Building Bazley's bound for ¹Σ⁺, ³Σ⁺ and ³Π in LiH₂³⁺ (line with spacings R and 3R/2, R = 1.25 bohr)

Two electrons move in the continuum around fixed nuclei: Li, H(1) and H(2) lie on a line in that order, with spacings R and 3R/2, where R = 1.25. In atomic units Ĥ = h₁ + h₂ + 1/r₁₂, with h = −∇²/2 − 3/r_Li − 1/r_H(1) − 1/r_H(2). Energies omit the nuclear repulsion, 3/1.25 + 1/1.875 + 3/3.125 ≈ 3.893. The point group is C∞v, of whose rotations about the z axis only multiples of 45° are used to sort the states. In each of the sectors ¹Σ⁺ (totally symmetric), ³Σ⁺ and ³Π (transforming like x), the levels are E₀ ≤ E₁ ≤ …, with each multiplet counted once. Which configurations carry the lower bound on E₀?

Bounds are rounded outwards (lower ones down, upper ones up). Gaps and percentages come from the printed numbers.

The states of h below −0.56 are counted by the eigenvalues above 1 of its Birman–Schwinger kernel. Expanding that in 1950 Sturmians, with a bound on the rest, shows that eigenvalue number 32 is at most 0.981, so there are only 31: 11×σ + 6×π + 3×δ + φ. Gaussian orbitals |i⟩ approximate those, and 5×σ + 2×π + δ more, marked °, allow for correlation. Bounds on their residuals prove h ≥ Σ eᵢ|i⟩⟨i| − 0.56(1 − P), where P projects on all 42. These are the main ones used below, with their radius about the centre of charge, their mean inverse distance from each kind of centre (which shows where they sit) and their e:

orbital | √⟨r²⟩ | ⟨1/r_Li⟩ | ⟨1/r_H(1)⟩ | ⟨1/r_H(2)⟩ | e
1σ | 1.01 | 2.98 | 0.84 | 0.33 | −5.640
2σ | 1.20 | 0.88 | 1.43 | 0.54 | −2.774
1π | 1.67 | 0.82 | 0.67 | 0.34 | −2.055
3σ | 2.28 | 0.64 | 0.58 | 0.66 | −1.860
4σ | 2.3 | 0.66 | 0.52 | 0.73 | −1.768
2π | 2.5 | 0.47 | 0.50 | 0.45 | −1.306
3π | 3.5 | 0.41 | 0.37 | 0.25 | −1.042
6σ | 3.4 | 0.43 | 0.45 | 0.50 | −0.964
7σ | 4.1 | 0.39 | 0.32 | 0.27 | −0.939
6π | 6.0 | 0.24 | 0.23 | 0.17 | −0.629
12σ° | 3.0 | 0.76 | 0.61 | 1.71 | −0.434
14σ° | 2.5 | 1.25 | 1.01 | 0.47 | −0.067
8π° | 2.8 | 1.02 | 0.75 | 0.32 | −0.067
15σ° | 2.8 | 1.25 | 0.79 | 0.33 | 0.085
16σ° | 1.8 | 2.34 | 1.28 | 0.68 | 0.479

Without repulsion a configuration has its bare energy, the sum of its e. A state with an electron outside P is only known to lie above −5.640 − 0.56 = −6.200, a ceiling on every bound from these orbitals. Bazley's projection restores part of the repulsion: by Cauchy–Schwarz, 1/r₁₂ is at least the operator that is (Q r₁₂ Q)⁻¹ on a set Q of configurations and 0 elsewhere, so that replacement lowers every level. A bound is set either by an eigenvalue of the matrix inside Q or by something left outside. Q starts from the lowest configuration. Each later step adds the lowest one outside if that holds the bound down, and otherwise the one that gains most at that step. The first few give a certificate: with their bare energies D on a diagonal and a rounded matrix M ≥ Q r₁₂ Q, completing squares in D + M⁻¹ − x leaves as many negative ones as there are eigenvalues below x. That is done with the exact M⁻¹ and shown rounded, without terms under 0.0005, and rounding M and x can leave it a little below the table's row for the same configurations. The conclusions use each table's last row, and not these short certificates.

¹Σ⁺ has 16·17/2 (σ⊗σ) + 8·9/2 (π⊗π) + 4·5/2 (δ⊗δ) + 1·2/2 (φ⊗φ) = 183 configurations. From above, 256 correlated Gaussians give −9.5726, which leaves 1.7074 to recover from bare (1σ)².

added to Q | its bare energy | bound set by | E₀ ≥ | recovered
(1σ)² | −5.640 − 5.640 = −11.280 | Q's matrix | −9.920 | 79.7%
1σ 2σ | −5.640 − 2.774 = −8.414 | Q's matrix | −9.900 | 80.8%
1σ 4σ | −5.640 − 1.768 = −7.408 | Q's matrix | −9.878 | 82.1%
1σ 16σ° | −5.640 + 0.479 = −5.161 | Q's matrix | −9.861 | 83.1%
1σ 12σ° | −5.640 − 0.434 = −6.074 | Q's matrix | −9.851 | 83.7%
1σ 3σ | −5.640 − 1.860 = −7.500 | Q's matrix | −9.843 | 84.2%
1σ 7σ | −5.640 − 0.939 = −6.579 | Q's matrix | −9.835 | 84.6%
all 183 |  | Q's matrix | −9.707 | 92.1%

For the first three, with x = −9.88:

rows of M | rows of M⁻¹, to four decimals | diagonal of D + M⁻¹ − x
0.736  −0.153  −0.160 | 1.4170  0.1622  0.1133 | 0.0170
−0.153  1.541  −0.292 | 0.1622  0.6827  0.0931 | 2.1487
−0.160  −0.292  2.420 | 0.1133  0.0931  0.4319 | 2.9039

The quadratic form is about 2.904(v₃ + 0.039v₁ + 0.032v₂)² + 2.146(v₂ + 0.074v₁)² + 0.0009v₁². Outside Q nothing is below 1σ 3σ at −7.500, so E₀ ≥ −9.88, against the table's −9.878.

³Σ⁺ has 16·15/2 (σ⊗σ) + 8·7/2 (π⊗π) + 4·3/2 (δ⊗δ) = 154 configurations. From above, 256 correlated Gaussians give −7.7458, which leaves 0.6682 to recover from bare 1σ 2σ.

added to Q | its bare energy | bound set by | E₀ ≥ | recovered
1σ 2σ | −5.640 − 2.774 = −8.414 | Q's matrix | −7.809 | 90.5%
1σ 3σ | −5.640 − 1.860 = −7.500 | Q's matrix | −7.800 | 91.9%
2σ 3σ | −2.774 − 1.860 = −4.634 | Q's matrix | −7.794 | 92.8%
1σ 4σ | −5.640 − 1.768 = −7.408 | Q's matrix | −7.790 | 93.4%
1σ 6σ | −5.640 − 0.964 = −6.604 | Q's matrix | −7.787 | 93.8%
2σ 15σ° | −2.774 + 0.085 = −2.689 | Q's matrix | −7.785 | 94.1%
1σ 14σ° | −5.640 − 0.067 = −5.707 | Q's matrix | −7.782 | 94.6%
all 154 |  | Q's matrix | −7.756 | 98.5%

For the first three, with x = −7.795:

rows of M | rows of M⁻¹, to four decimals | diagonal of D + M⁻¹ − x
1.651  −0.369  −0.200 | 0.6343  0.1013  0.0489 | 0.0153
−0.369  2.296  0.031 | 0.1013  0.4518  0.0025 | 0.7468
−0.200  0.031  2.530 | 0.0489  0.0025  0.3991 | 3.5601

The quadratic form is about 3.560(v₃ + 0.014v₁ + 0.001v₂)² + 0.747(v₂ + 0.136v₁)² + 0.0009v₁². Outside Q nothing is below 1σ 4σ at −7.408, so E₀ ≥ −7.795, against the table's −7.794.

³Π has 16·8 (σ⊗π) + 8·4 (π⊗δ) + 4·1 (δ⊗φ) = 164 configurations. From above, 256 correlated Gaussians give −7.0176, which leaves 0.6774 to recover from bare 1σ 1π.

added to Q | its bare energy | bound set by | E₀ ≥ | recovered
1σ 1π | −5.640 − 2.055 = −7.695 | Q's matrix | −7.081 | 90.6%
1σ 3π | −5.640 − 1.042 = −6.682 | Q's matrix | −7.071 | 92.1%
1σ 8π° | −5.640 − 0.067 = −5.707 | Q's matrix | −7.066 | 92.9%
1σ 6π | −5.640 − 0.629 = −6.269 | Q's matrix | −7.061 | 93.6%
1σ 2π | −5.640 − 1.306 = −6.946 | Q's matrix | −7.058 | 94.0%
1π 4σ | −2.055 − 1.768 = −3.823 | Q's matrix | −7.056 | 94.3%
1π 3σ | −2.055 − 1.860 = −3.915 | Q's matrix | −7.054 | 94.6%
all 164 |  | Q's matrix | −7.029 | 98.3%

For the first three, with x = −7.067:

rows of M | rows of M⁻¹, to four decimals | diagonal of D + M⁻¹ − x
1.629  −0.384  −0.167 | 0.6414  0.0864  0.0702 | 0.0134
−0.384  3.224  −0.458 | 0.0864  0.3318  0.0796 | 0.7168
−0.167  −0.458  2.090 | 0.0702  0.0796  0.5015 | 1.8615

The quadratic form is about 1.862(v₃ + 0.038v₁ + 0.043v₂)² + 0.713(v₂ + 0.117v₁)² + 0.0010v₁². Outside Q nothing is below 1σ 2π at −6.946, so E₀ ≥ −7.067, against the table's −7.066.

Taking out of the full Q every configuration with an orbital of one symmetry lowers the bounds by:

orbitals | ¹Σ⁺ | ³Σ⁺ | ³Π
σ | 1.573 (to bare (1σ)²) | 0.658 (to bare 1σ 2σ) | 0.666 (to bare 1σ 1π)
π | 0.037 | 0.004 | 0.666 (to bare 1σ 1π)
δ | 0.001 | under 0.001 | 0.006
φ | under 0.001 | unused | under 0.001

The full bounds took 48 s. In the vector that attains each (uncertified), the slack comes from the projected repulsion and from replacing h by e. Those two parts reach from the unrounded bound up to that vector's own true energy, and so need not add up to the gap to the Gaussians' upper bound. That gap is also given relative to the ionization energy (the ion's ground energy, from a separate trial function, less this level's upper bound: −5.637 + 9.572 = 3.935 for ¹Σ⁺, −5.637 + 7.745 = 2.108 for ³Σ⁺, −5.637 + 7.017 = 1.380 for ³Π).

sector | leading weights | true − projected repulsion | ⟨h₁ + h₂⟩ − bare | gap
¹Σ⁺ | (1σ)² 0.978, 1σ 2σ 0.0092, 1σ 4σ 0.0049 | 1.6189 − 1.4833 = 0.1356 | 0.0162 | 0.1344 (3.4%)
³Σ⁺ | 1σ 2σ 0.959, 1σ 3σ 0.025, 1σ 4σ 0.010 | 0.6189 − 0.6135 = 0.0054 | 0.0062 | 0.0102 (0.48%)
³Π | 1σ 1π 0.942, 1σ 2π 0.029, 1σ 3π 0.021 | 0.6158 − 0.6093 = 0.0065 | 0.0084 | 0.0114 (0.83%)